Raising a lower bound with T1 and T2 operators, a few at a time: 5 electrons in 5 orbitals of CH₃CH₂···H···OCHO with H1 1.49 Å from C2 and 1.09 Å from O9

The reacting complex CH₃CH₂···H···OCHO, with H1 1.49 Å from C2 and 1.09 Å from O9, in a straight line. Bond lengths in Å: C10–H12 1.10. We keep 5 electrons in 5 localized ROHF/6-31G orbitals of the doublet, and freeze the other 36. Filled in the mean field: 1 = σ(H1–O9), 2 = σ(C10–H12). Half filled: 3 = sp(C2). Empty: 4 = σ*(C10–H12), 5 = σ*(C2–H1–O9).

Let a_p and b_p remove an up and a down electron from orbital p, and E_pq = a_p†a_q + b_p†b_q. Then H = Σ h_pq E_pq + ½ Σ (pq|rs) (E_pq E_rs − δ_qr E_ps) is defined by these rounded integrals, with h_pq = h_qp and (pq|rs) = (qp|rs) = (rs|pq). Any others are set to zero. That can drop small repulsion integrals. With that and the rounding, this H is only a model of the active space. Energies are in millihartree.
h11 = −2501, h22 = −2125, h33 = −1444, h44 = −1198, h55 = −1313, h12 = 41, h13 = 119, h14 = −14, h15 = −49, h23 = −8, h24 = −120, h25 = 15, h34 = −3, h35 = 254, h45 = 11
(11|11) = 760, (11|22) = 252, (11|33) = 366, (11|44) = 255, (11|55) = 641, (22|22) = 702, (22|33) = 167, (22|44) = 641, (22|55) = 219, (33|33) = 508, (33|44) = 167, (33|55) = 434, (44|44) = 636, (44|55) = 220, (55|55) = 650
(13|13) = 60, (14|14) = 5, (15|15) = 152, (23|23) = 4, (24|24) = 157, (35|35) = 87
(11|13) = −99, (11|14) = 35, (11|15) = 39, (11|23) = 12, (11|24) = 40, (11|25) = −20, (11|34) = −16, (11|35) = −124, (11|45) = 14, (22|12) = −12, (22|13) = −34, (22|14) = −19, (22|15) = 28, (22|23) = −32, (22|24) = 22, (22|25) = 22, (22|34) = 17, (22|35) = −38, (22|45) = −7, (33|12) = 6, (33|13) = 48, (33|14) = 10, (33|15) = −22, (33|23) = 21, (33|24) = 18, (33|25) = −6, (33|34) = −11, (33|35) = 69, (44|12) = −10, (44|13) = −34, (44|14) = −18, (44|15) = 27, (44|23) = −30, (44|25) = 20, (44|34) = 18, (44|35) = −38, (44|45) = −8, (55|12) = 7, (55|13) = −23, (55|14) = 28, (55|15) = −48, (55|23) = 17, (55|24) = 31, (55|25) = −20, (55|34) = −13, (55|35) = −68, (55|45) = 5
(12|13) = 5, (12|15) = −10, (12|24) = −8, (13|14) = −7, (13|15) = −68, (13|23) = 4, (13|24) = −6, (13|35) = 49, (13|45) = −8, (14|15) = 5, (14|35) = −8, (15|24) = 4, (15|25) = 5, (15|34) = −4, (15|35) = −17, (15|45) = 13, (23|24) = 8, (23|35) = 4, (24|25) = −5, (24|34) = −13, (24|35) = −6, (24|45) = 11, (25|35) = 6, (35|45) = −6

E₀ is the lowest energy of this finite-basis H for 5 electrons with total spin 1/2. ⟨H⟩ is linear in the moments γ_pq = ⟨E_pq⟩ and Γ(pq|rs) = ⟨E_pq E_rs⟩ − δ_qr γ_ps, the spin-free one- and two-electron reduced density matrices (RDMs). As H is real, we can take the state to be real, with γ_pq = γ_qp and Γ(pq|rs) = Γ(rs|pq) = Γ(qp|sr). Minimizing ⟨H⟩ over all values of the moments that meet a chosen set of necessary conditions is a semidefinite program, and gives a lower bound (the variational 2-RDM method, or bootstrap).

Our operators are the excitations E_pq, the triplet excitations M_pq = √6 b_p†a_q, the singlet pairs S_pq = b_q a_p + b_p a_q, the triplet pairs T_pq = √6 a_q a_p, the hole pairs S† and T†, and c_p = √2 a_p and c†. The square roots only clear fractions. Averaging a state over all directions of its spin leaves γ and Γ unchanged, so we always do so, for trial states too. Then γ and Γ determine the averages of our operators' products, through ⟨a_p†a_q⟩ = γ_pq/2, ⟨a_p†b_r†b_s a_q⟩ = [2Γ(pq|rs) + Γ(ps|rq)]/6 and ⟨a_p†a_r†a_s a_q⟩ = [Γ(pq|rs) − Γ(ps|rq)]/6, and the same with a and b exchanged.

The N-representability conditions that we impose are:
- Sum rules, two for the number of electrons and one for the total spin: Σ γ_pp = 5, Σ_r Γ(pq|rr) = 4γ_pq and Σ Γ(pq|qp) = −4.
- The square O†O has ⟨O†O⟩ ≥ 0 for every real combination O of the operators in a chosen basis, so that their moment matrix ⟨A†B⟩ is positive semidefinite. It has a block for each type of operator, and the constant 1 counts as type E. Complete blocks give the P (S, T), Q (S†, T†) and G (E, M) conditions.

For a cubic operator O, the three-body terms cancel in the anticommutator {O†, O} = O†O + OO†, which we take as its square. So ⟨{O†, O}⟩ ≥ 0 is one more condition on the same moments (Erdahl). Cubic operators in the basis get blocks of their own, with entries ⟨{A†, B}⟩. The blocks Ec and Ma hold the products E_pq c_r (spin 1/2) and M_pq a_r (spin 3/2), and if complete they give the T2 condition. Sc and Ta hold S_pq c_r (spin 1/2) and T_pq a_r (spin 3/2), and give T1. Not all are independent, as S_pq c_r + S_qr c_p + S_rp c_q = 0. As in the T2′ condition, block Ec can also take linear operators L′ and L″, through ⟨(O + L′)†(O + L′) + (O + L″)(O + L″)†⟩ ≥ 0.

This H is small enough to diagonalize, so we do that first. To make a trial state, we take the main kets of the exact lowest state, and optimize and round their amplitudes. This trial state, which we don't normalize, gives an upper bound. In its kets, pq creates the singlet pair a_p†b_q† + a_q†b_p†, pp creates a_p†b_p†, and a lone p creates a_p†.
ψ = 1000|11 22 3⟩ − 87|11 44 3⟩ − 73|22 55 3⟩ + 49|22 35 1⟩ − 41|22 33 5⟩ − 25|22 33 1⟩ + 19|15 22 3⟩ − 9|11 44 2⟩ − 8|22 55 1⟩ + 6|11 33 4⟩ + 6|44 55 3⟩ − 5|11 23 5⟩ − 5|22 45 1⟩ + 4|11 22 5⟩ + 4|11 45 3⟩ + 4|12 55 3⟩ + 4|33 44 5⟩ − 4|35 44 1⟩ + 3|11 24 5⟩ + 3|11 55 2⟩ − 3|22 33 4⟩ − 3|24 33 1⟩ − 2|15 22 4⟩ − 2|15 44 3⟩ − 2|22 45 3⟩ + 2|33 44 1⟩ − |15 24 3⟩
Its energy is U ≈ −7255.750, and its correlation energy, counted from its first ket, is 32. The orbitals hold 1.98, 1.98, 1.00, 0.02 and 0.02 electrons. By the gap we mean U minus the lower bound, and by a gain or loss a rise or fall of the lower bound. We also use E₀ to judge our progress and decide when to stop.

We start with every linear and quadratic operator in the basis. The bound is then −7258.054.

At each step we look for single operators or small groups that would rule out the current minimizer, and shortlist them, mainly by cheap estimates that use ψ. We try each candidate by solving again, and keep the one that raises the bound most per operator. Those that we show or work through are picked afterwards: the winner, and a sample that favours large gains and violations. Choices are made before rounding, and ties or very near ties are broken arbitrarily. Gains, losses and computed bounds follow from the rounded gaps, so a very small gain or loss shows as zero. Moments, matrix entries, weights and other diagnostics are each rounded from unrounded values, so they can disagree in the last digits, or show as zero when small. Numbers are computed in floating point unless they are called proved. Proved bounds are rounded outwards, and the windows between them come from the printed numbers, as do percentages. By the minimizer we mean the optimal moments, taken near their analytic centre if they aren't unique.

The dual solution is a certificate: it writes ⟨H⟩ as the bound plus nonnegative terms, such as weighted squares. A term's slack is its value in ψ, so the slacks add up to the gap and show where the bound, or ψ, falls short. In a tight certificate, an operator's square can therefore have a large weight only if the operator nearly annihilates ψ. A certificate's split into squares isn't unique, so squares that we quote in different places can come from different splits.

Step 1. The gap is 2.304. We try 25 candidates, and show 11.
Terms with most slack, taking at most one from each block: the square of M15 + 0.26 M11 − 0.21 M13 − 0.08 M51 + … with weight 252 has 0.42; the square of E44 + E22 + 0.38 E11 − 2.74 + … with weight 317 has 0.38; the square of S23† − 0.29 S22† + 0.22 S24† + 0.12 S25† + … with weight 33 has 0.30.
(a) The minimizer has Γ(35|53) = 0.000 (−0.004 in ψ; coefficient 87 in ⟨H⟩, counting every term with this moment) and Γ(33|55) = 0.0142 (0.0176 in ψ). For A = T13a5,
⟨{A†, A}⟩ = 6 − 3γ11 − 3γ33 − 3γ55 + Γ(11|33) + Γ(11|55) − Γ(13|31) − Γ(15|51) + Γ(33|55) − Γ(35|53) = −0.012
So O = A has ⟨{O†, O}⟩ = −0.012, against 0.0003 in ψ.
Adding T13a5 gains 0.544.
(b) The minimizer has Γ(34|43) = −0.014 (−0.008 in ψ; coefficient 0 in ⟨H⟩) and Γ(23|32) = −1.000 (−0.994 in ψ; coefficient 4 in ⟨H⟩). For A = E32c4 and B = E34c2,
⟨{A†, A}⟩ = 2γ33 + Γ(22|44) + 2Γ(23|32) − Γ(33|44) = −0.010
⟨{A†, B}⟩ = −γ33 − Γ(23|32) + Γ(24|42) − Γ(34|43) = 0.011, ⟨{B†, B}⟩ = 2γ33 − Γ(22|33) + Γ(22|44) + 2Γ(34|43) = −0.011
So O = A − B has ⟨{O†, O}⟩ = −0.043, against 0.0016 in ψ.
Adding E32c4 and E34c2 gains 0.421, and separately they gain 0.153 and 0.152.
Gains from other candidates: E31c2, E32c4 and E34c2 → 0.467; E32c4 → 0.153; E54c2 → 0.049; M31a5 → 0.042; M53a5 → 0.221; S14c2 → 0.067; S23c4 and S34c2 → 0.450; S33c5 → 0.053; T12a4 → 0.093.
We keep T13a5, which takes three electrons from σ(H1–O9), sp(C2) and σ*(C2–H1–O9).

Step 2. The gap is 1.760. We try 28 candidates, and show 6.
Gains from some candidates: E32c4 → 0.001; E52c4 → 0.007; M34a5 and M52a4 → 0.161; S11c3, S33c4 and S33c5 → 0.142; S11c3 and S33c5 → 0.127; S33c5 → 0.029.
A larger group can help where its members can't. So when progress is slow, we may also add many of a block's operators at once, and repeatedly drop those that the certificate needs least. Of the groups along the way that are small enough for one step (never over 14) and keep over 15% of the gain that the pruning starts with, we take the one that gains most per operator. Blocks that are hardly violated or lack fewer than four operators are left out. A dash means that the operators added gain too little to be worth pruning, or that pruning left no such group. In block Ec the pruning starts from only 64 of the missing operators.
block | lowest eigenvalue if complete | missing operators | gain from all | group left by pruning | its gain | per operator
Ec | −0.026 | 135 | 1.699 | E15c1, E15c5, E31c1, E31c5, E35c1, E35c5 | 0.501 | 0.084
Ma | −0.014 | 50 | 1.304 | M11a3, M13a5, M33a5, M51a3, M51a5, M52a4, M53a5 | 0.486 | 0.069
Sc | −0.026 | 50 | 1.565 | S11c2, S11c5, S12c4, S14c2, S23c4, S25c1, S33c1, S33c2, S33c5, S34c2, S55c1, S55c3, S55c4 | 0.438 | 0.034
Ta | −0.0056 | 9 | 0.348 | T12a4, T12a5, T13a4, T14a5, T23a4, T23a5, T24a5, T34a5 | 0.313 | 0.039
We keep E15c1, E15c5, E31c1, E31c5, E35c1 and E35c5.

Step 3. The gap is 1.259. We try 52 candidates, and show 10.
Slack in each block or other part of the certificate, leaving out any that rounds to zero: E 0.43, M 0.28, S 0.23, S† 0.13, T 0.01, Ec 0.14, Ta 0.04.
(a) The minimizer has Γ(33|55) = 0.0156 (0.0176 in ψ) and γ55 = 0.0175 (0.0162 in ψ). For A = S33c5,
⟨{A†, A}⟩ = 8 − 8γ33 − 4γ55 + 4Γ(33|33) + 4Γ(33|55) = −0.0050
So O = A has ⟨{O†, O}⟩ = −0.0050, against 0.0076 in ψ.
Adding S33c5 gains 0.018.
(b) The minimizer has Γ(11|44) = 0.023 (0.030 in ψ) and Γ(14|41) = −0.011 (−0.015 in ψ; coefficient 5 in ⟨H⟩). For A = T12a4,
⟨{A†, A}⟩ = 6 − 3γ11 − 3γ22 − 3γ44 + Γ(11|22) + Γ(11|44) − Γ(12|21) − Γ(14|41) + Γ(22|44) − Γ(24|42) = −0.0048
So O = A has ⟨{O†, O}⟩ = −0.0048, against 0.00026 in ψ.
Adding T12a4 gains 0.121.
(c) The minimizer has Γ(33|55) = 0.0156 (0.0176 in ψ) and γ55 = 0.0175 (0.0162 in ψ). For A = S33c5 and B = S11c3,
⟨{A†, A}⟩ = 8 − 8γ33 − 4γ55 + 4Γ(33|33) + 4Γ(33|55) = −0.005
⟨{A†, B}⟩ = −4Γ(13|15) = −0.17, ⟨{B†, B}⟩ = 8 − 8γ11 − 4γ33 + 4Γ(11|11) + 4Γ(11|33) = 3.99
So O = A + 0.04B has ⟨{O†, O}⟩ = −0.012, against 0.0009 in ψ.
Adding S11c3 and S33c5 gains 0.099, and separately they gain 0.000 and 0.018.
Gains from other candidates: E31c4 → 0.011; E32c1 → 0.057; E41c1 → 0.043; M52a4 → 0.052; S15c2 → 0.000; S24c1 → 0.092; T12a3 → 0.053.
We keep T12a4, which takes three electrons from σ(H1–O9), σ(C10–H12) and σ*(C10–H12). Since T12a4 takes an electron from the nearly empty σ*(C10–H12), and its adjoint puts an electron into the nearly full σ(C10–H12), both nearly annihilate ψ, and its square averages to only 0.0003 there. The new certificate has T12a4 in the square of T12a4 + 0.03 T13a5, with weight 50.

Step 4. The gap is 1.138. We try 53 candidates, and show 11.
(a) The minimizer has Γ(44|55) = 0.010 (0.000 in ψ). For A = M52a4 and B = M34a5,
⟨{A†, A}⟩ = 3γ55 + Γ(22|44) − 2Γ(22|55) − Γ(24|42) − Γ(25|52) − 2Γ(44|55) − Γ(45|54) = 0.0002
⟨{A†, B}⟩ = 3Γ(25|35) = −0.068, ⟨{B†, B}⟩ = 3γ33 − 2Γ(33|44) − 2Γ(33|55) − Γ(34|43) − Γ(35|53) + Γ(44|55) − Γ(45|54) = 2.97
So O = A + 0.02B has ⟨{O†, O}⟩ = −0.0013, against 0.0013 in ψ.
Adding M34a5 and M52a4 gains 0.016, though neither helps alone.
(b) The minimizer has Γ(11|23) = 0.017 (0.001 in ψ; coefficient 24 in ⟨H⟩) and Γ(11|44) = 0.023 (0.030 in ψ). For A = T12a4 and B = T13a4,
⟨{A†, A}⟩ = 6 − 3γ11 − 3γ22 − 3γ44 + Γ(11|22) + Γ(11|44) − Γ(12|21) − Γ(14|41) + Γ(22|44) − Γ(24|42) = 0
⟨{A†, B}⟩ = −3γ23 + Γ(11|23) − Γ(12|31) + Γ(23|44) − Γ(24|43) = 0.0089, ⟨{B†, B}⟩ = 6 − 3γ11 − 3γ33 − 3γ44 + Γ(11|33) + Γ(11|44) − Γ(13|31) − Γ(14|41) + Γ(33|44) − Γ(34|43) = 0.028
So O = A − 0.3B has ⟨{O†, O}⟩ = −0.0028, against 0.0026 in ψ.
Adding T13a4 gains 0.065.
(c) The minimizer has Γ(34|43) = −0.0045 (−0.0076 in ψ; coefficient 0 in ⟨H⟩). For A = M43a4,
⟨{A†, A}⟩ = 3γ44 − Γ(33|44) − 2Γ(34|43) − 3Γ(44|44) = −0.0045
So O = A has ⟨{O†, O}⟩ = −0.0045, against 0.00048 in ψ.
Adding M43a4 gains 0.001.
Gains from other candidates: E32c1 → 0.056; E34c5 → 0.059; E41c1 → 0.044; E54c5 → 0.021; S15c3 and S55c1 → 0.076; T12a5 → 0.012; T12a5, T13a4 and T23a4 → 0.138; T14a5 → 0.009.
We keep T13a4, which takes three electrons from σ(H1–O9), sp(C2) and σ*(C10–H12). Since T13a4 takes an electron from the nearly empty σ*(C10–H12), and its adjoint puts an electron into the nearly full σ(H1–O9), both nearly annihilate ψ, and its square averages to only 0.041 there. The new certificate has T13a4 in the square of T13a5 − 0.72 T12a4 + 0.07 T13a4, with weight 63, and its cross terms with T13a4 supply 6.0 of the coefficient 10 of Γ(12|31) in ⟨H⟩.

In tables, O combines the new operators, and perhaps some already in the basis, so that its square has a negative average at the minimizer.

Step 5. The gap is 1.073. We try 52 candidates, and show 7.
Terms with most slack: the square of M15 − 0.25 M44 + 0.22 M11 − 0.2 M22 + … with weight 147 has 0.19; the square of E31c5 − 0.98 E35c1 + 0.14 E35c5 − 0.14 E31c1 + … with weight 34 has 0.14; the square of E11 + 0.99 E55 − 0.7 E35 − 1.89 + … with weight 75 has 0.11.
The off-diagonal moments that lower the minimizer's energy most, relative to ψ, are γ35 = −0.0031 (−0.0016 in ψ; coefficient 508 in ⟨H⟩), Γ(11|13) = 0.0279 (0.0244 in ψ; coefficient −198 in ⟨H⟩) and Γ(13|22) = 0.062 (0.055 in ψ; coefficient −68 in ⟨H⟩).
The minimizer has γ55 = 0.0173 (0.0162 in ψ) and γ35 = −0.0031 (−0.0016 in ψ; coefficient 508 in ⟨H⟩). For A = S15c3 and B = S55c1,
⟨{A†, A}⟩ = 4 − 2γ11 − 2γ33 − 2γ55 + Γ(11|33) + 2Γ(11|55) + 2Γ(15|51) + Γ(33|55) = −0.0007
⟨{A†, B}⟩ = 2γ35 + 2Γ(13|51) − 2Γ(35|55) = −0.0033, ⟨{B†, B}⟩ = 8 − 4γ11 − 8γ55 + 4Γ(11|55) + 4Γ(55|55) = 0.004
So O = A + 0.5B has ⟨{O†, O}⟩ = −0.0030, against 0.00071 in ψ.
Adding S15c3 and S55c1 gains 0.058, and separately they gain 0.020 and 0.000.
Other candidates:
add | O | ⟨{O†, O}⟩ | in ψ | gain
E32c1 | E35c1 + 0.08 E31c1 − 0.08 E35c5 + 0.04 E15c5 + 0.03 E32c1 − 0.02 E15c1 | −0.00044 | 0.0025 | 0.062
E41c5 | E31c5 − 0.7 E41c5 + 0.1 E35c5 − 0.06 E31c1 + 0.03 E15c1 − 0.02 E15c5 | −0.0023 | 0.0058 | 0.013
M41a5, M43a4 | M43a4 − 0.4 M41a5 | −0.0065 | 0.0014 | 0.004
T12a3 | T13a5 + 0.01 T12a3 | −0.00050 | 0.00025 | 0.059
T12a5, T23a4 | T23a4 + 0.5 T12a5 | −0.0044 | 0.0016 | 0.073
T24a5 | T13a5 + 0.5 T24a5 | −0.00077 | 0.00040 | 0.005
We keep E32c1, which takes two electrons from σ(H1–O9) and σ(C10–H12) and puts one into sp(C2).

Step 6. The gap is 1.011. We try 52 candidates, and show 9.
The minimizer has Γ(22|35) = −0.0062 (−0.0031 in ψ; coefficient −76 in ⟨H⟩) and Γ(44|55) = 0.008 (0.000 in ψ). For A = M32a4 and B = M52a4,
⟨{A†, A}⟩ = 3γ33 − 2Γ(22|33) + Γ(22|44) − Γ(23|32) − Γ(24|42) − 2Γ(33|44) − Γ(34|43) = −0.0007
⟨{A†, B}⟩ = 3γ35 − 2Γ(22|35) − Γ(23|52) − Γ(34|45) − 2Γ(35|44) = 0.0014, ⟨{B†, B}⟩ = 3γ55 + Γ(22|44) − 2Γ(22|55) − Γ(24|42) − Γ(25|52) − 2Γ(44|55) − Γ(45|54) = 0.0002
So O = A − 0.7B has ⟨{O†, O}⟩ = −0.0026, against 0.00077 in ψ.
Adding M32a4 and M52a4 gains 0.016, and separately they gain 0.003 and 0.000.
Other candidates:
add | O | ⟨{O†, O}⟩ | in ψ | gain
E34c5 | E31c5 + 0.07 E35c5 − 0.06 E31c1 + 0.03 E15c1 − 0.026 E34c5 − 0.02 E15c5 | −0.00024 | 0.0042 | 0.046
E41c1 | (no short one found with round coefficients and a sizeable violation) | – | – | 0.056
E54c5 | E31c5 − 0.3 E54c5 + 0.07 E35c5 − 0.06 E31c1 + 0.03 E15c1 − 0.02 E15c5 | −0.00039 | 0.0045 | 0.020
M43a4 | M43a4 | −0.0053 | 0.00048 | 0.003
S13c5, S15c3 | S15c3 − 0.3 S13c5 | −0.0018 | 0.00037 | 0.089
S13c5, S35c1 | S13c5 + 0.8 S35c1 | −0.0011 | 0.00016 | 0.089
S15c3, S55c1 | S15c3 + 0.5 S55c1 | −0.0029 | 0.00071 | 0.076
T23a4 | T23a4 + 0.8 T12a4 | −0.0044 | 0.00030 | 0.037
We keep E41c1, which takes two electrons from σ(H1–O9) and puts one into σ*(C10–H12).

Step 7. The gap is 0.955. We try 53 candidates, and show 6.
The minimizer has Γ(34|43) = −0.0051 (−0.0076 in ψ; coefficient 0 in ⟨H⟩) and Γ(33|44) = 0.0162 (0.0152 in ψ). For A = M32a4,
⟨{A†, A}⟩ = 3γ33 − 2Γ(22|33) + Γ(22|44) − Γ(23|32) − Γ(24|42) − 2Γ(33|44) − Γ(34|43) = −0.0009
So O = A has ⟨{O†, O}⟩ = −0.00090, against 0.00056 in ψ.
Adding M32a4 gains 0.004.
Other candidates:
add | O | ⟨{O†, O}⟩ | in ψ | gain
E34c5 | (no short one found with round coefficients and a sizeable violation) | – | – | 0.042
M32a4, M52a4 | M32a4 − 0.7 M52a4 | −0.0026 | 0.00077 | 0.015
S12c4 | S12c4 | −0.0028 | 0.00036 | 0.015
T12a5, T23a4 | T23a4 + 0.4 T12a5 | −0.0033 | 0.0010 | 0.074
T23a4 | T23a4 + 0.8 T12a4 | −0.0040 | 0.00030 | 0.032
We keep E34c5, which takes two electrons from σ*(C10–H12) and σ*(C2–H1–O9) and puts one into sp(C2).

Step 8. The gap is 0.913. We try 52 candidates, and show 9.
Slack by part: E 0.20, M 0.19, S 0.15, S† 0.11, T 0.01, Ec 0.21, Ta 0.04.
The minimizer has γ55 = 0.0171 (0.0162 in ψ). For A = T13a5 and B = T12a3,
⟨{A†, A}⟩ = 6 − 3γ11 − 3γ33 − 3γ55 + Γ(11|33) + Γ(11|55) − Γ(13|31) − Γ(15|51) + Γ(33|55) − Γ(35|53) = 0.00001
⟨{A†, B}⟩ = 3γ25 − Γ(11|25) + Γ(12|51) + Γ(23|35) − Γ(25|33) = −0.032, ⟨{B†, B}⟩ = 6 − 3γ11 − 3γ22 − 3γ33 + Γ(11|22) + Γ(11|33) − Γ(12|21) − Γ(13|31) + Γ(22|33) − Γ(23|32) = 2.96
So O = A + 0.01B has ⟨{O†, O}⟩ = −0.00033, against 0.00025 in ψ.
Adding T12a3 gains 0.036.
Other candidates:
add | O | ⟨{O†, O}⟩ | in ψ | gain
E41c5 | E31c5 − 0.7 E41c5 + 0.1 E35c5 − 0.06 E31c1 + 0.03 E15c1 − 0.02 E15c5 | −0.0022 | 0.0058 | 0.013
E55c5 | (no short one found with round coefficients and a sizeable violation) | – | – | 0.043
M32a4 | M32a4 | −0.00079 | 0.00056 | 0.004
M32a4, M52a4 | M32a4 − 0.7 M52a4 | −0.0025 | 0.00077 | 0.015
M43a4 | M43a4 | −0.0061 | 0.00048 | 0.002
S13c5, S35c1 | S13c5 + 0.8 S35c1 | −0.00090 | 0.00016 | 0.068
S15c3, S35c1 | S15c3 + 0.2 S35c1 | −0.00090 | 0.00016 | 0.068
T23a4 | T23a4 + 0.8 T12a4 | −0.0047 | 0.00030 | 0.041
We keep E55c5, which takes two electrons from σ*(C2–H1–O9) and puts one into σ*(C2–H1–O9).

Step 9. The gap is 0.870. We try 51 candidates, and show 7.
The minimizer has γ55 = 0.0171 (0.0162 in ψ). For A = T13a5 and B = T12a3,
⟨{A†, A}⟩ = 6 − 3γ11 − 3γ33 − 3γ55 + Γ(11|33) + Γ(11|55) − Γ(13|31) − Γ(15|51) + Γ(33|55) − Γ(35|53) = 0.00001
⟨{A†, B}⟩ = 3γ25 − Γ(11|25) + Γ(12|51) + Γ(23|35) − Γ(25|33) = −0.032, ⟨{B†, B}⟩ = 6 − 3γ11 − 3γ22 − 3γ33 + Γ(11|22) + Γ(11|33) − Γ(12|21) − Γ(13|31) + Γ(22|33) − Γ(23|32) = 2.96
So O = A + 0.01B has ⟨{O†, O}⟩ = −0.00033, against 0.00025 in ψ.
Adding T12a3 gains 0.038.
Other candidates:
add | O | ⟨{O†, O}⟩ | in ψ | gain
E41c5 | E41c5 − 0.8 E31c5 + 0.8 E35c1 − 0.13 E35c5 + 0.1 E31c1 + 0.05 E15c5 | −0.0040 | 0.0093 | 0.017
M22a4, M32a4, M52a4 | M32a4 − 0.7 M52a4 + 0.5 M22a4 | −0.0039 | 0.00089 | 0.020
M43a4 | M43a4 | −0.0060 | 0.00048 | 0.003
S14c2 | S14c2 | −0.00071 | 0.00033 | 0.004
S15c3, S35c1 | S15c3 + 0.1 S35c1 | −0.00071 | 0.00014 | 0.050
T12a5, T23a4 | T23a4 + 0.4 T12a5 | −0.0036 | 0.0010 | 0.085
We keep T12a5 and T23a4.

Step 10. The gap is 0.785. We try 53 candidates, and show 6.
Terms with most slack: the square of E31c5 − 0.94 E35c1 − 0.24 E55c5 + 0.14 E35c5 + … with weight 48 has 0.17; the square of M15 − 0.36 M44 − 0.31 M22 + 0.19 M11 + … with weight 103 has 0.11.
Off the diagonal, the energy is lowered most by Γ(11|13) = 0.028 (0.024 in ψ; coefficient −198 in ⟨H⟩), γ35 = −0.0031 (−0.0016 in ψ; coefficient 508 in ⟨H⟩) and Γ(11|24) = −0.006 (0.000 in ψ; coefficient 80 in ⟨H⟩).
For A = S23c4,
⟨{A†, A}⟩ = 4 − 2γ22 − 2γ33 − 2γ44 + 2Γ(22|33) + Γ(22|44) + 2Γ(23|32) + Γ(33|44) = −0.0048
So O = A has ⟨{O†, O}⟩ = −0.0048, against 0.00034 in ψ.
Adding S23c4 gains 0.001.
Other candidates:
add | O | ⟨{O†, O}⟩ | in ψ | gain
E32c4 | E32c4 | −0.0047 | 0.00061 | 0.004
M34a5, M52a4 | M52a4 + 0.02 M34a5 | −0.00076 | 0.0013 | 0.006
M43a4 | M43a4 | −0.0052 | 0.00048 | 0.002
S15c3, S35c1 | S15c3 + 0.1 S35c1 | −0.00068 | 0.00014 | 0.040
T12a3 | T13a5 + 0.01 T12a3 | −0.00037 | 0.00025 | 0.042
We keep T12a3, which takes three electrons from σ(H1–O9), σ(C10–H12) and sp(C2). To see why T13a5 and T12a3 go together, note that T13a5|11 23 5⟩ = T12a3|11 22 3⟩. These kets have amplitudes −5 and 1000 in ψ, so they cancel in T13a5 + 0.005 T12a3. Its square averages to 0.00018 in ψ, against 0.00025 for T13a5 alone. The new certificate has T12a3 in the square of T13a5 − 0.15 T12a4 + 0.03 T13a4 + 0.006 T12a3 + …, with weight 188, and its cross terms with T12a3 supply 7.2 of the coefficient 30 of γ25 in ⟨H⟩.

Step 11. The gap is 0.743. We try 53 candidates, and show 6.
Gains from some candidates: E11c5 → 0.019; E34c1 → 0.006; E35c3 → 0.025; E52c1 → 0.029; M43a4 → 0.003; T24a5 → 0.007.
We again add many operators at once and prune them. In block Ec the pruning starts from only 64 of the missing operators.
block | lowest eigenvalue if complete | missing operators | gain from all | group left by pruning | its gain | per operator
Ec | −0.011 | 125 | 0.682 | E11c5, E35c3, E51c5, E55c1 | 0.110 | 0.028
Ma | −0.0090 | 50 | 0.329 | M11a3, M12a4, M22a4, M31a3, M31a5, M32a4, M33a5, M34a5, M42a4, M43a4, M51a3, M51a5, M52a4, M53a5 | 0.076 | 0.0054
Sc | −0.015 | 50 | 0.551 | S11c3, S12c4, S14c2, S22c4, S23c4, S25c1, S33c1, S34c2, S35c2, S45c2, S55c1, S55c3 | 0.088 | 0.0073
Ta | −0.0026 | 4 | 0.053 | – | – | –
We keep E52c1, which takes two electrons from σ(H1–O9) and σ(C10–H12) and puts one into σ*(C2–H1–O9).

Step 12. The gap is 0.714. We try 53 candidates, and show 5.
The minimizer has Γ(33|44) = 0.0179 (0.0152 in ψ). For A = E32c4,
⟨{A†, A}⟩ = 2γ33 + Γ(22|44) + 2Γ(23|32) − Γ(33|44) = −0.0059
So O = A has ⟨{O†, O}⟩ = −0.0059, against 0.00061 in ψ.
Adding E32c4 gains 0.004.
Other candidates:
add | O | ⟨{O†, O}⟩ | in ψ | gain
E11c5 | (no short one found with round coefficients and a sizeable violation) | – | – | 0.026
M43a4 | M43a4 | −0.0063 | 0.00048 | 0.003
S15c3, S35c1 | S15c3 + 0.2 S35c1 | −0.00064 | 0.00016 | 0.039
T24a5 | T13a5 + 0.9 T24a5 | −0.0028 | 0.00059 | 0.007
We keep E11c5, which takes two electrons from σ(H1–O9) and σ*(C2–H1–O9) and puts one into σ(H1–O9). Note that (E15c1)†|11 22 3⟩ = −0.5 (E11c5)†|11 22 3⟩. So this ket of ψ is annihilated by the adjoint of E15c1 + 0.5 E11c5. Its square averages to 0.003 in ψ, against 2.0 for E15c1 alone. The new certificate has E11c5 in the square of E31c5 − 0.88 E35c1 − 0.31 E15c1 − 0.18 E11c5 + …, with weight 51, and its cross terms with E11c5 supply −52 of the coefficient −198 of Γ(11|13) in ⟨H⟩.

Step 13. The gap is 0.688. We try 52 candidates, and show 8.
The minimizer has Γ(33|44) = 0.0181 (0.0152 in ψ). For A = E32c4,
⟨{A†, A}⟩ = 2γ33 + Γ(22|44) + 2Γ(23|32) − Γ(33|44) = −0.0053
So O = A has ⟨{O†, O}⟩ = −0.0053, against 0.00061 in ψ.
Adding E32c4 gains 0.004.
Other candidates:
add | O | ⟨{O†, O}⟩ | in ψ | gain
E33c5 | (no short one found with round coefficients and a sizeable violation) | – | – | 0.026
M34a5, M52a4 | M52a4 + 0.02 M34a5 | −0.00065 | 0.0013 | 0.006
M43a4 | M43a4 | −0.0056 | 0.00048 | 0.002
S15c3, S35c1 | S15c3 + 0.1 S35c1 | −0.00062 | 0.00014 | 0.038
T14a5 | T23a4 − 0.3 T14a5 | −0.00078 | 0.0014 | 0.011
T24a5 | T13a5 + 0.9 T24a5 | −0.0031 | 0.00059 | 0.007
T34a5 | T12a4 − T13a5 − 0.1 T13a4 − 0.01 T12a3 + 0.01 T34a5 | −0.00018 | 0.00040 | 0.006
We keep E33c5, which takes two electrons from sp(C2) and σ*(C2–H1–O9) and puts one into sp(C2). The new certificate has E33c5 in the square of E31c5 − 0.83 E35c1 − 0.35 E55c5 + 0.16 E33c5 + …, with weight 53, and its cross terms with E33c5 supply 47 of the coefficient 96 of Γ(13|33) in ⟨H⟩.

Step 14. The gap is 0.662. We try 53 candidates, and show 6.
The minimizer has Γ(33|44) = 0.0182 (0.0152 in ψ). For A = E32c4,
⟨{A†, A}⟩ = 2γ33 + Γ(22|44) + 2Γ(23|32) − Γ(33|44) = −0.007
So O = A has ⟨{O†, O}⟩ = −0.0070, against 0.00061 in ψ.
Adding E32c4 gains 0.007.
Other candidates:
add | O | ⟨{O†, O}⟩ | in ψ | gain
E35c3 | (no short one found with round coefficients and a sizeable violation) | – | – | 0.021
M43a4 | M43a4 | −0.0076 | 0.00048 | 0.004
S14c2 | S14c2 | −0.00060 | 0.00033 | 0.002
S15c3, S35c1 | S15c3 + 0.1 S35c1 | −0.00044 | 0.00014 | 0.024
T24a5 | T13a5 + T24a5 | −0.0035 | 0.00065 | 0.007
We keep E35c3, which takes two electrons from sp(C2) and σ*(C2–H1–O9) and puts one into sp(C2).

Step 15. The gap is 0.641. We try 69 candidates, and show 7.
The minimizer has Γ(33|44) = 0.0181 (0.0152 in ψ). For A = E32c4,
⟨{A†, A}⟩ = 2γ33 + Γ(22|44) + 2Γ(23|32) − Γ(33|44) = −0.007
So O = A has ⟨{O†, O}⟩ = −0.0070, against 0.00061 in ψ.
Adding E32c4 gains 0.006.
Other candidates:
add | O | ⟨{O†, O}⟩ | in ψ | gain
M43a4 | M43a4 | −0.0079 | 0.00048 | 0.004
S13c5, S15c3 | S15c3 − 0.3 S13c5 | −0.00091 | 0.00037 | 0.038
S13c5, S35c1 | S13c5 + 0.8 S35c1 | −0.00057 | 0.00016 | 0.038
S15c3 | S15c3 | −0.00017 | 0.00037 | 0.002
S15c3, S45c2 | S15c3 − 0.7 S45c2 | −0.0013 | 0.00069 | 0.007
T24a5 | T13a5 + 0.9 T24a5 | −0.0032 | 0.00059 | 0.006
We keep S13c5 and S15c3.

Step 16. The gap is 0.603. We try 69 candidates, and show 8.
Slack by part: E 0.15, M 0.13, S 0.07, S† 0.08, Ec 0.10, Sc 0.02, Ta 0.05.
The minimizer has Γ(11|44) = 0.024 (0.030 in ψ). For A = S14c2 and B = S24c3,
⟨{A†, A}⟩ = 4 − 2γ11 − 2γ22 − 2γ44 + Γ(11|22) + 2Γ(11|44) + 2Γ(14|41) + Γ(22|44) = −0.0012
⟨{A†, B}⟩ = γ13 + Γ(12|23) − Γ(13|44) − Γ(14|43) = 0.0023, ⟨{B†, B}⟩ = 4 − 2γ22 − 2γ33 − 2γ44 + Γ(22|33) + 2Γ(22|44) + 2Γ(24|42) + Γ(33|44) = 0.001
So O = A − 0.6B has ⟨{O†, O}⟩ = −0.0036, against 0.00044 in ψ.
Adding S14c2 and S24c3 gains 0.005, and separately they gain 0.003 and 0.001.
Other candidates:
add | O | ⟨{O†, O}⟩ | in ψ | gain
E32c4 | E32c4 | −0.0084 | 0.00061 | 0.008
E55c1 | (no short one found with round coefficients and a sizeable violation) | – | – | 0.011
M43a4 | M43a4 | −0.0090 | 0.00048 | 0.008
S15c2 | S15c3 + 0.3 S15c2 − 0.2 S13c5 | −0.00035 | 0.00022 | 0.009
S23c4 | S23c4 | −0.0083 | 0.00034 | 0.008
T14a5 | T23a4 − 0.3 T14a5 − 0.1 T13a4 | −0.00094 | 0.0010 | 0.008
T24a5 | T13a5 + 0.9 T24a5 | −0.0024 | 0.00059 | 0.010
We keep E55c1, which takes two electrons from σ(H1–O9) and σ*(C2–H1–O9) and puts one into σ*(C2–H1–O9).

Steps 17 to 24, showing only what we keep:
step | gap | add | O | ⟨{O†, O}⟩ | in ψ | gain
17 | 0.592 | E31c3 | (no short one found with round coefficients and a sizeable violation) | – | – | 0.012
18 | 0.580 | E51c5 | (no short one found with round coefficients and a sizeable violation) | – | – | 0.015
19 | 0.565 | E13c5 | (no short one found with round coefficients and a sizeable violation) | – | – | 0.016
20 | 0.549 | E32c4 | E32c4 | −0.0071 | 0.00061 | 0.008
21 | 0.541 | S12c4, S23c4, S24c1 | S23c4 − 0.8 S12c4 + 0.6 S24c1 | −0.0055 | 0.00078 | 0.025
22 | 0.516 | T14a5 | T12a4 − 0.2 T14a5 − 0.1 T13a4 | −0.00034 | 0.00029 | 0.007
23 | 0.509 | E41c5 | (no short one found with round coefficients and a sizeable violation) | – | – | 0.010
24 | 0.499 | S22c4 | S22c4 − 0.7 S23c4 | −0.0011 | 0.00061 | 0.008

At steps 14 and 20 we also tried adding many operators at once and pruning them, but got no better small group. With 33 operators added, the bound is −7256.241 and the gap is 0.491. We stop here to keep the program small.

Gains from completing one block: Ec → 0.430; Ma → 0.159; Sc → 0.301; Ta → 0.028.
Completing every cubic block would leave a gap of 0.060.

To see which of the first 18 choices still matter, we take each out of the final basis in turn:
operators | gain when added | loss if removed now
T13a5 | 0.544 | 0.782
E15c1, E15c5, E31c1, E31c5, E35c1, E35c5 | 0.501 | 0.974
T12a4 | 0.121 | 0.134
T13a4 | 0.065 | 0.076
E32c1 | 0.062 | 0.050
E41c1 | 0.056 | 0.038
E34c5 | 0.042 | 0.009
E55c5 | 0.043 | 0.060
T12a5, T23a4 | 0.085 | 0.037
T12a3 | 0.042 | 0.040
E52c1 | 0.029 | 0.032
E11c5 | 0.026 | 0.070
E33c5 | 0.026 | 0.023
E35c3 | 0.021 | 0.067
S13c5, S15c3 | 0.038 | 0.004
E55c1 | 0.011 | 0.039
E31c3 | 0.012 | 0.018
E51c5 | 0.015 | 0.024

The sum-of-squares certificate for the conditions that we chose, rounded to rational numbers and verified in exact arithmetic, proves E₀ ≥ −7256.242. These are some of its main squares:
weight | operator | slack
497 | E24 − 0.15 E22 − 0.15 E44 + 0.23 + … | 0.044
367 | E22 + E44 + 0.23 E55 − 2.46 + … | 0.043
159 | S11† + 0.09 S33† − 0.08 S35† + 0.07 S55† + … | 0.048
152 | M15 − 0.07 M51 − 0.05 M33 + 0.04 M31 + … | 0.065
77 | M24 − 0.32 M22 − 0.3 M44 − 0.09 M42 + … | 0.011
50 | E35c1 − 0.82 E31c5 + 0.59 E15c1 − 0.42 E51c5 + … | 0.077
Note that M24|11 44 3⟩ = −M42|11 22 3⟩. These kets have amplitudes −87 and 1000 in ψ, so they cancel in M24 − 0.087 M42. Its square averages to 0.00045 in ψ, against 0.045 for M24 alone.

With the trial state, we have proved −7256.242 ≤ E₀ ≤ −7255.750, a window of 0.492, or 1.5% of ψ's correlation energy. Our earlier diagonalization gave E₀ ≈ −7255.804, so the lower bound is off by 0.438 and the upper by 0.054.